Ising model on the hyperkagome lattice, with J₁, J₂, J₂″ and h

The infinite hyperkagome lattice has sites (1,−1,−1), (2,0,−1), (−1,1,−1), (1,0,0), (0,1,0), (−1,2,0), (−1,−1,1), (0,0,1), (2,2,1), (0,−1,2), (2,1,2), (1,2,2), repeated with periods (4,0,0), (0,4,0) and (0,0,4), with metric R² = x² + y² + z². Each site has a spin σ = ±1, and H = Σ J σᵢσⱼ − Σ h σᵢ, counting each pair once, with couplings labelled by symmetry class.

class | R² | example | pairs per site
1 | 2 | (1,0,0) to (0,1,0) | 2
2 | 6 | (2,0,−1) to (0,1,0) | 2
2″ | 6 | (0,1,0) to (2,2,1) | 1

Bound the ground-state energy per site, E₀, for (J₁, J₂, J₂″, h) = (4, −1, 1, 3), (4, 1, −1, 3), (4, 1, −2, 15), (5, 2, −1, 5), (−8, 1, 5, 1) and (4, 3, 1, 3).

With spatial averages M = ⟨σ⟩ and C = ⟨σᵢσⱼ⟩, the energy per site is E = 2J₁C₁ + 2J₂C₂ + J₂″C₂″ − hM. An inequality that holds in every state of a small cluster can be averaged over all the cluster's symmetry images. That makes it a linear constraint on these moments in any configuration, periodic or not. Below, a, b, c, … are the values on a cluster's sites, in order, and brackets give the classes of their pairs. Each step adds a constraint that the last optimum violates, and minimizes E again. The steps were picked from a wider search, with the final certificate known.

For (4, −1, 1, 3), E = −3M + 8C₁ − 2C₂ + C₂″. Term by term, E ≥ −14 at the moments (M, C₁, C₂, C₂″) = (1, −1, 1, −1).
On the pair a (1,0,0), b (0,1,0) [in class 1], L₁ = ⟨(1−a)(1−b)⟩ = 1 − 2M + C₁ ≥ 0. It was −2 at the last optimum; now linear programming gives E ≥ −11 at (0, −1, 1, −1).
On the equilateral triangle a (1,0,0), b (0,1,0), c (0,0,1) [all pairs in class 1], ⟨(a+b+c)²⟩ = 3 + 6C₁ ≥ 1, as the sum is odd, so L₂ = 1 + 3C₁ ≥ 0. It was −2; now E ≥ −20/3 at (1/3, −1/3, 1, −1).
On (0,1,0), (2,2,1) [in class 2″], L₃ = ⟨(1−a)(1−b)⟩ = 1 − 2M + C₂″ ≥ 0. It was −2/3; now E ≥ −6 at (1/3, −1/3, 1, −1/3).
The certificate is E + 6 = (1/2)L₁ + (5/2)L₂ + L₃ + 2(1 − C₂), in which no term is negative. From above, a search of periodic cells suggests σ = −1 only where x + 2y ≡ 0, 3 mod 4 (12-site cell). Per cell 16 of 24, 0 of 24 and 8 of 12 pairs are antiparallel, which matches the optimum, so E₀ = −6.
Relative to the ordering energy (a uniformly random configuration’s energy minus this one’s), 6, the gap went 133%, 83%, 11%, 0, and dropping one constraint reopens it to 11% (L₁), 83% (L₂) or 11% (L₃). For general couplings the multipliers are (h − 2J₂″)/2 on L₁, (4J₁ + 2J₂″ − h)/6 on L₂, J₂″ on L₃ and −2J₂ on (1 − C₂). Varying h alone, the proof holds for 2 ≤ h ≤ 18. Above 18 the structure is beaten by σ = +1 everywhere, with moments (1, 1, 1, 1).

For (4, 1, −1, 3), E = −3M + 8C₁ + 2C₂ − C₂″. With L₁ to L₃, E ≥ −20/3 at (1/3, −1/3, −1, 1).
On (2,0,−1), (0,1,0) [in class 2], L₄ = ⟨(1−a)(1−b)⟩ = 1 − 2M + C₂ ≥ 0. It was −2/3; now E ≥ −17/3 at (0, −1/3, −1, 1).
On (2,0,−1), (1,0,0), (0,1,0) [ab, bc in class 1; ac in 2], (a+b+c)² ≥ 1 gives L₅ = 1 + 2C₁ + C₂ ≥ 0. It was −2/3; now E ≥ −16/3 at (1/3, −1/3, −1/3, 1).
On a (2,0,−1), b (3,1,−1), c (1,0,0), d (0,1,0), e (2,2,1), add these lines, whose means follow the arrows:
  −(a + b + c + d) → −4M
  ab + ac + cd → 3C₁
  ad + bc + be → 3C₂
  −de → −C₂″
Over 2⁵ states the least sum is −3, so L₆ = 3 − 4M + 3C₁ + 3C₂ − C₂″ ≥ 0. It was −4/3; now E ≥ −40/9 at (1/3, −1/3, 1/9, 1).
The certificate is E + 40/9 = (1/6)L₁ + (35/18)L₂ + (2/3)L₆ + (1/3)(1 − C₂″). Take σ = −1 only at (0,1,−4), (2,2,−3), (0,3,−2), (2,0,−1), (3,2,0), (0,0,1), (1,2,2), (3,1,3), (1,0,4), (3,3,5), (2,1,6), (1,3,7), with periods (4,0,0), (0,4,0), (0,0,12) (36-site cell). Per cell 48 of 72, 32 of 72 and 0 of 36 pairs are antiparallel, which matches the optimum, so E₀ = −40/9.
Relative to the ordering energy, 40/9, the gap went 50%, 28%, 20%, 0, and dropping one constraint reopens it to 5.0% (L₁), 58% (L₂) or 20% (L₆). As C₂ = 1/9 − (2/3)L₁ − (1/9)L₂ + (1/3)L₆ − (1/3)(1 − C₂″), any configuration within ε of E₀ has 1/9 − 4ε ≤ C₂ ≤ 1/9 + (1/2)ε.

For (4, 1, −2, 15), E = −15M + 8C₁ + 2C₂ − 2C₂″. With L₁ to L₆, E ≥ −19/2 at (1/2, 0, 0, 1).
The certificate is E + 19/2 = (49/8)L₁ + (1/8)L₄ + (5/8)L₆ + (11/8)(1 − C₂″). Take σ = −1 only at (0,1,0), (2,2,1), (1,3,3), with periods (4,0,0), (0,4,0), (0,0,4) (12-site cell). Per cell 12 of 24, 12 of 24 and 0 of 12 pairs are antiparallel, which matches the optimum, so E₀ = −19/2.
Relative to the ordering energy, 19/2, dropping one constraint reopens the gap to 86% (L₁), 1.8% (L₄) or 8.8% (L₆). For general couplings the multipliers are (4J₁ − 12J₂ + 3h)/8 on L₁, (4J₂ + 3h − 12J₁)/8 on L₄, (4J₁ + 4J₂ − h)/8 on L₆ and (h − 4J₁ − 4J₂ − 8J₂″)/8 on (1 − C₂″). Varying h alone, the proof holds for 44/3 ≤ h ≤ 20. Above 20 the structure is beaten by σ = +1 everywhere, with moments (1, 1, 1, 1).

For (5, 2, −1, 5), E = −5M + 10C₁ + 4C₂ − C₂″. With L₁ to L₆, E ≥ −6 at (1/3, −1/3, −1/3, −1/3).
On a (1,−1,−1), b (2,0,−1), c (3,1,−1), d (1,0,0), e (0,1,0), f (3,2,0), g (0,0,1), k (2,2,1), l (2,1,2), add:
  −(a + b + e + f + g) − 2(c + k) − 3d → −12M
  3bd + 2(ad + de + dg + fk) + ab + bc + cf + eg + kl → 16C₁
  2(cd + ck) + ag + be + fl → 7C₂
  −dl → −C₂″
  ae − bf → 0, in a further class 2′, with R² = 6
  dk − gl → 0, in a further class 2‴, with R² = 6
Over 2⁹ states the least sum is −10, so L₇ = 10 − 12M + 16C₁ + 7C₂ − C₂″ ≥ 0. It was −4/3; now E ≥ −35/6 at (1/6, −1/3, −1/3, 1/3).
The certificate is E + 35/6 = (35/24)L₂ + (1/2)L₅ + (7/8)L₆ + (1/8)L₇. Take σ = −1 only at (0,3,−2), (2,0,−1), (1,3,−1), (−1,2,0), (3,2,0), (0,5,0), (0,0,1), (2,6,1), (1,−2,2), (1,2,2), (0,3,2), (1,−1,3), (−1,1,3), (3,1,3), (0,1,4), with periods (4,0,4), (0,4,4), (4,4,−4) (36-site cell). Per cell 48 of 72, 48 of 72 and 12 of 36 pairs are antiparallel, which matches the optimum, so E₀ = −35/6.
Relative to the ordering energy, 35/6, the gap went 2.9%, 0, and dropping one constraint reopens it to 20% (L₂), 5.7% (L₅), 6.7% (L₆) or 2.9% (L₇). The simpler choice of σ = −1 only where 2x + z ≡ 0, 1 mod 4 (12-site cell) has moments (0, −1/3, −1/3, 1), so the certificate's nonzero term is L₇ = 4/3, and it lies (1/8)·(4/3) = 1/6 above the lower bound.

For (−8, 1, 5, 1), E = −M − 16C₁ + 2C₂ + 5C₂″. With L₁ to L₇, E ≥ −23 at (0, 1, −1, −1).
On the sites of L₅, (a−b+c)² ≥ 1 gives L₈ = 1 − 2C₁ + C₂ ≥ 0. It was −2; now E ≥ −19 at (0, 1, 1, −1).
On (1,0,0), (3,−1,1), (2,1,2) [all pairs in class 2″], (a+b+c)² ≥ 1 gives L₉ = 1 + 3C₂″ ≥ 0. It was −2; now E ≥ −16 at (1/3, 1, 1, −1/3).
On the tetrahedron a (0,1,0), b (0,0,1), c (−1,−2,0), d (−2,0,−1) [ab in 1; bc, da in 2; cd in 2″], one of a = b, b = c, c ≠ d, d = a must fail. Their failure rates obey (1 − C₁)/2 + 2(1 − C₂)/2 + (1 + C₂″)/2 ≥ 1, or L₁₀ = 2 − C₁ − 2C₂ + C₂″ ≥ 0. It was −4/3; now E ≥ −64/5 at (1/3, 11/15, 7/15, −1/3).
On a (0,−1,−2), b (−2,0,−1), c (−1,−2,0), d (1,0,0), e (0,1,0), add:
  d − (a + b + c) → −2M
  −2de → −2C₁
  −be − 2ad → −3C₂
  ab + ac + bc → 3C₂″
  ae − cd → 0, in a further class 3, with R² = 8
Over 2⁵ states the least sum is −4, so L₁₁ = 4 − 2M − 2C₁ − 3C₂ + 3C₂″ ≥ 0. It was −8/15; now E ≥ −188/15 at (1/15, 11/15, 7/15, −1/3).
On (1,−1,−1), (1,0,0), (0,1,0) [ab, bc in 1; ac in 2′], (a−b+c)² ≥ 1 gives 1 − 2C₁ + C₂′ ≥ 0. On (−1,2,0), (0,0,1), (−2,1,2) [ab, ac in 2; bc in 2‴], (b+c−a)² ≥ 1 gives 1 − 2C₂ + C₂‴ ≥ 0. On (2,0,−1), (0,1,0), (3,2,0) [ab in 2; ac in 2′; bc in a further class 4, with R² = 10], (b+c−a)² ≥ 1 gives 1 − C₂ − C₂′ + C₄ ≥ 0. On a (1,0,0), b (0,1,0), c (3,−1,1), d (0,0,1), e (2,1,2), f (1,2,2) [ab, ad, bd, ef in 1; ac, ae, ce, df in 2″; bf, de in 2‴; af, be in a further class 3″, with R² = 8; cd in 4; bc, cf in a further class 5″, with R² = 14], ⟨(a+b+c−2d+e−f)²⟩ = 9 − 8C₁ + 10C₂″ − 6C₂‴ − 4C₄ ≥ 1, so 4 − 4C₁ + 5C₂″ − 3C₂‴ − 2C₄ ≥ 0. Adding these four with weights 2, 3, 2 and 1 cancels C₂′, C₂‴ and C₄ and leaves L₁₂ = 11 − 8C₁ − 8C₂ + 5C₂″ ≥ 0. It was −4/15; now E ≥ −112/9 at (1/9, 13/18, 4/9, −1/3).
The certificate is E + 112/9 = (37/6)L₈ + (11/18)L₉ + (1/2)L₁₁ + (1/3)L₁₂. Take σ = −1 only at (2,1,−2), (2,0,−1), (3,1,−1), (1,0,0), (0,1,0), (3,2,0), (0,0,1), (1,3,3), with periods (4,0,0), (0,4,4), (0,4,−4) (24-site cell). Per cell 8 of 48, 16 of 48 and 16 of 24 pairs are antiparallel, and the moments are (1/3, 2/3, 1/3, −1/3), so −112/9 ≤ E₀ ≤ −12. The gap, (1/3)·(4/3) = 4/9, comes from L₁₂ = 4/3. The search did not close it.
Relative to the ordering energy, 12, the gap went 92%, 58%, 33%, 6.7%, 4.4%, 3.7%, and dropping one constraint widens it to 64% (L₈), 14% (L₉), 5.6% (L₁₁) or 4.4% (L₁₂). The simpler choice of σ = +1 everywhere has moments (1, 1, 1, 1), so the certificate's nonzero term is L₉ = 4, and it lies (11/18)·4 = 22/9 above the lower bound.

For (4, 3, 1, 3), E = −3M + 8C₁ + 6C₂ + C₂″. With L₁ to L₁₂, E ≥ −19/3 at (0, 0, −1, −1/3).
On the tetrahedron a (1,0,0), b (0,1,0), c (2,2,1), d (3,1,−1) [ab in 1; cd, da in 2; bc in 2″], one of a = b, b ≠ c, c ≠ d, d ≠ a must fail. Their failure rates obey (1 − C₁)/2 + (1 + C₂″)/2 + 2(1 + C₂)/2 ≥ 1, or L₁₃ = 2 − C₁ + 2C₂ + C₂″ ≥ 0. It was −1/3; now E ≥ −94/15 at (1/15, −1/15, −13/15, −1/3).
On a (2,1,−2), b (1,−1,−1), c (2,0,−1), d (3,1,−1), e (1,0,0), f (0,1,0), g (4,1,0), k (3,2,0), l (0,0,1), m (2,2,1), o (3,3,1), p (2,1,2), r (1,2,2), add:
  −2(a + b + c + g + k + l + o + r) → −16M
  2(be + mo) → 4C₁
  5(cf + kp) + 4(de + dm) + 3(ak + cg) + 2(ab + bl + go + or) → 32C₂
  5(ep + fm) + 2lr → 12C₂″
  2ck − (ae + gm) → 0, in class 2′
  4em − 2(fr + lp) → 0, in class 2‴
  2(cm + ek) − 2(af + gp) → 0, in class 3
Over 2¹³ states the least sum is −32, so L₁₄ = 8 − 4M + C₁ + 8C₂ + 3C₂″ ≥ 0. It was −4/15; now E ≥ −206/33 at (1/11, −1/11, −9/11, −1/3).
The certificate is E + 206/33 = (29/22)L₄ + (87/22)L₅ + (8/33)L₉ + (1/11)L₁₄. Take σ = −1 only at (0,1,−8), (3,2,−8), (2,1,−6), (1,2,−6), (0,3,−6), (3,1,−5), (0,1,−4), (0,0,−3), (2,1,−2), (1,2,−2), (0,3,−2), (1,0,0), (0,1,0), (0,0,1), (2,2,1), (2,1,2), (1,2,2), (1,0,4), (0,1,4), (3,2,4), (2,2,5), (1,2,6), (1,3,7), (1,0,8), (0,1,8), (3,2,8), (1,2,10), (0,3,10), (3,1,11), (1,3,11), with periods (4,0,0), (0,4,0), (0,0,20) (60-site cell). Per cell 64 of 120, 112 of 120 and 40 of 60 pairs are antiparallel, and the moments are (0, −1/15, −13/15, −1/3), so −206/33 ≤ E₀ ≤ −91/15. The gap, (29/22)·(2/15) = 29/165, comes from L₄ = 2/15. The search did not close it.
Relative to the ordering energy, 91/15, the gap went 4.4%, 3.3%, 2.9%, and dropping one constraint widens it to 5.3% (L₄), 35% (L₅), 6.7% (L₉) or 3.3% (L₁₄). The simpler choice of σ = −1 only at (0,1,0), (0,0,1), (2,1,2), (1,2,2), (0,3,2), (3,1,3), with periods (4,0,0), (0,4,0), (0,0,4) (12-site cell) has moments (0, 0, −1, 0), so the certificate's nonzero term is L₉ = 1, and it lies (8/33)·1 = 8/33 above the lower bound.

The searches whose results were kept took 1 s.